Spectral gap of a quantum graph with 14 vertices and 15 wires

The wires are BH, CD, CL, FH of length 1; AB, AC, BE, DM, EG, FN, GI, HJ of length 2; AK, DG, EF of length 3. The Hamiltonian is −d²/dx², with ψ continuous and outgoing slopes that add up to zero at each vertex, so λ₁ = 0. Bound the gap λ₂. Then enclose the next levels.

Bounds are rounded outwards (lower ones down, upper ones up). Percentages and ratios come from the printed bounds.

Cutting AK, CL, DM, FN, GI or HJ disconnects the graph, so rearrangement compares it only with an interval of the same length 29 (Nicaise): λ₂ ≥ π²/841 ≥ 0.0117.

From above, take ψ linear on each wire, with A = −4, B = 5, C = −9, D = −10, E = 4, F = 10, G = −3, H = 9, I = −3, J = 10, K = −6, L = −9, M = −12, N = 12.

wire | ℓ | ∫ψ′² | ∫ψ | ∫ψ²
AB | 2 | 81/2 | 1 | 14
AC | 2 | 25/2 | −13 | 266/3
AK | 3 | 4/3 | −15 | 76
BE | 2 | 1/2 | 9 | 122/3
BH | 1 | 16 | 7 | 151/3
CD | 1 | 1 | −19/2 | 271/3
CL | 1 | 0 | −9 | 81
DG | 3 | 49/3 | −39/2 | 139
DM | 2 | 2 | −22 | 728/3
EF | 3 | 12 | 21 | 156
EG | 2 | 49/2 | 1 | 26/3
FH | 1 | 1 | 19/2 | 271/3
FN | 2 | 2 | 22 | 728/3
GI | 2 | 0 | −6 | 18
HJ | 2 | 1/2 | 19 | 542/3
all | 29 | 781/6 | −9/2 | 1519

With its mean removed, λ₂ ≤ (781/6)/(1519 − (−9/2)²/29) = 45298/528369 ≤ 0.08574.

On all such functions, ∫ψ′² − 0.084∫ψ² has the diagonal (1.137, 1.86, 2.388, 1.665, 1.137, 1.665, 1.137, 2.388, 0.444, 0.444, 0.2493, 0.972, 0.444, 0.444) and the off-diagonals −1.014 for ℓ = 1, −0.528 for ℓ = 2 and −0.3753 for ℓ = 3. Of its pivots 1.14, 1.61, 2.11, 1.18, 0.960, 1.52, 0.684, 0.544, −0.117, 0.605, 0.163, 0.468, 0.235, 0.011, one is negative, so these functions' gap exceeds 0.084. The rest of a general ψ vanishes at the vertices, adds its energy without a cross term, and costs at least π²/9. By Cauchy–Schwarz, 1/λ₂ ≤ 1/0.084 + 9/π², so λ₂ ≥ 0.07802. Dividing the wires into equal elements, the same two arguments give:

length | nodes | lower | upper | width/upper | time
1 | 28 | 0.08233 | 0.08303 | 0.84% | 3 ms
1/2 | 57 | 0.08242 | 0.08260 | 0.22% | 3 ms
1/4 | 115 | 0.082448 | 0.082492 | 0.053% | 10 ms
1/8 | 231 | 0.082454 | 0.082466 | 0.015% | 60 ms

On a wire of length ℓ, a solution of energy k² is fixed by its end values, which allows an exact count. The number of levels below k² is Σ⌊kℓ/π⌋ plus the number of negative Gaussian pivots of the vertex matrix with diagonal Σ cot kℓ and off-diagonals −1/sin kℓ.

Here every kℓ is below π, so only the pivots count.

k | pivots, A to N | count
0.28715 | 3.95, 5.62, 7.33, 4.09, 3.33, 5.27, 2.35, 1.84, −0.474, 1.95, 0.539, 1.61, 0.801, 4.8×10⁻⁵ | 1
0.28716 | 3.95, 5.62, 7.33, 4.09, 3.33, 5.27, 2.35, 1.84, −0.474, 1.95, 0.539, 1.61, 0.801, −0.00017 | 2

The count alone gives 0.0824551 ≤ λ₂ ≤ 0.0824609, and its lower bound is 7.0 times the first one.

The same count encloses the next levels, here beside Friedlander's lower bound (nπ/58)² and the levels ((n − 1)π/29)² of an interval, which are no bound in general.

n | Friedlander | interval | lower | upper
3 | 0.0264 | 0.0469 | 0.1208 | 0.1209
4 | 0.0469 | 0.106 | 0.2151 | 0.2152
5 | 0.0733 | 0.188 | 0.3815 | 0.3816
6 | 0.105 | 0.293 | 0.4417 | 0.4418
7 | 0.143 | 0.422 | 0.5291 | 0.5292
8 | 0.187 | 0.575 | 0.7449 | 0.7450
9 | 0.237 | 0.751 | 0.8438 | 0.8439
10 | 0.293 | 0.951 | 1.119 | 1.120
11 | 0.355 | 1.17 | 1.227 | 1.229
12 | 0.422 | 1.42 | 1.681 | 1.682